Five impenetrable particles of unequal masses

Point particles of masses 2, 2, 3, 6 and 3 keep that order in a hard box of length 1. H = −Σ(1/mᵢ)∂ᵢ², and ψ vanishes at every contact, so this is a billiard in a 5-simplex. Bound its ground energy E, in units of π².

Bounds are rounded outwards (lower ones down, upper ones up). Percentages come from the printed bounds.

Equal masses m are free fermions with E = 55/m, and adding mass lowers E, so 55/6 ≤ E ≤ 55/2.

Let s₀, …, s₅ be the gaps. Their product φ is positive, and its local energy Hφ/φ, whose minimum is a lower bound (Barta), is 1/(s₀s₁) + 1/(s₁s₂) + 2/(3s₂s₃) + 1/(3s₃s₄) + 2/(3s₄s₅). Apply AM–GM with the weights (8, 6, 6, 3, 7)/30. The resulting monomial is least at s = (8, 14, 12, 9, 10, 7)/60, so π²E ≥ 8×30³/(7⁷·8⁸·9⁹·10¹⁰·12¹⁸·14¹⁴·16⁸·18⁹·21⁷)^(1/30), or E ≥ 12.41.

Dropping the kinetic energy of every (k + 1)-th particle turns it into a wall that may stand anywhere. A block between walls costs e/length², and by Hölder the blocks together cost at least (Σ∛e)³. Unequal blocks are triangles and tetrahedra, certified by finite elements. Their e and all cube roots are rounded down.

k | frozen particles | blocks' masses and e | cost
1 | 1, 3, 5 | (2) 1/2; (6) 1/6 | (0.793 + 0.550)³ ≥ 2.422
1 | 2, 4 | (2) 1/2; (3) 1/3; (3) 1/3 | (0.793 + 0.693 + 0.693)³ ≥ 10.34
2 | 1, 4 | (2, 3) 2.062; (3) 1/3 | (1.272 + 0.693)³ ≥ 7.587
2 | 2, 5 | (2) 1/2; (3, 6) 1.214 | (0.793 + 1.066)³ ≥ 6.424
2 | 3 | (2, 2) 5/2; (6, 3) 1.214 | (1.357 + 1.066)³ ≥ 14.22
3 | 1, 5 | (2, 3, 6) 4.415 | (1.640)³ ≥ 4.410
3 | 2 | (2) 1/2; (3, 6, 3) 3.907 | (0.793 + 1.575)³ ≥ 13.27
3 | 3 | (2, 2) 5/2; (6, 3) 1.214 | (1.357 + 1.066)³ ≥ 14.22
3 | 4 | (2, 2, 3) 6.125; (3) 1/3 | (1.829 + 0.693)³ ≥ 16.04

Each particle moves in k of its k + 1 rows, so E ≥ 2.422 + 10.34 ≥ 12.76, E ≥ (7.587 + 6.424 + 14.22)/2 ≥ 14.11 and E ≥ (4.410 + 13.27 + 14.22 + 16.04)/3 ≥ 15.98. From above, try Πsᵃ, with a power a for each gap.

gap | adjacent Σ1/m | a | Σ(1/m)/(2a − 1) | mean s
s₀ | 1/2 | 5/4 | 1/3 | 3.5/22 = 0.159
s₁ | 1/2 + 1/2 = 1 | 3/2 | 1/2 | 4/22 = 0.182
s₂ | 1/2 + 1/3 = 5/6 | 3/2 | 5/12 | 4/22 = 0.182
s₃ | 1/3 + 1/6 = 1/2 | 5/4 | 1/3 | 3.5/22 = 0.159
s₄ | 1/6 + 1/3 = 1/2 | 5/4 | 1/3 | 3.5/22 = 0.159
s₅ | 1/3 | 5/4 | 2/9 | 3.5/22 = 0.159

With Σ(2a + 1) = 22 and the fourth column's sum, Dirichlet's integral gives π²E ≤ 21×20×(77/36)/4. A polynomial factor improves on it:

degree | terms | E ≤ | excess over 16.04 | time
0 | 1 | 22.76 | 42% | 3 ms
1 | 6 | 22.33 | 39% | 5 ms
2 | 21 | 20.81 | 30% | 7 ms
3 | 56 | 20.39 | 27% | 10 ms

So 16.04 ≤ E ≤ 20.39, where the lower bound is the cost of freezing particle 4, since each row is a bound by itself. The last trial state has the mean gaps (0.159, 0.200, 0.190, 0.159, 0.156, 0.136).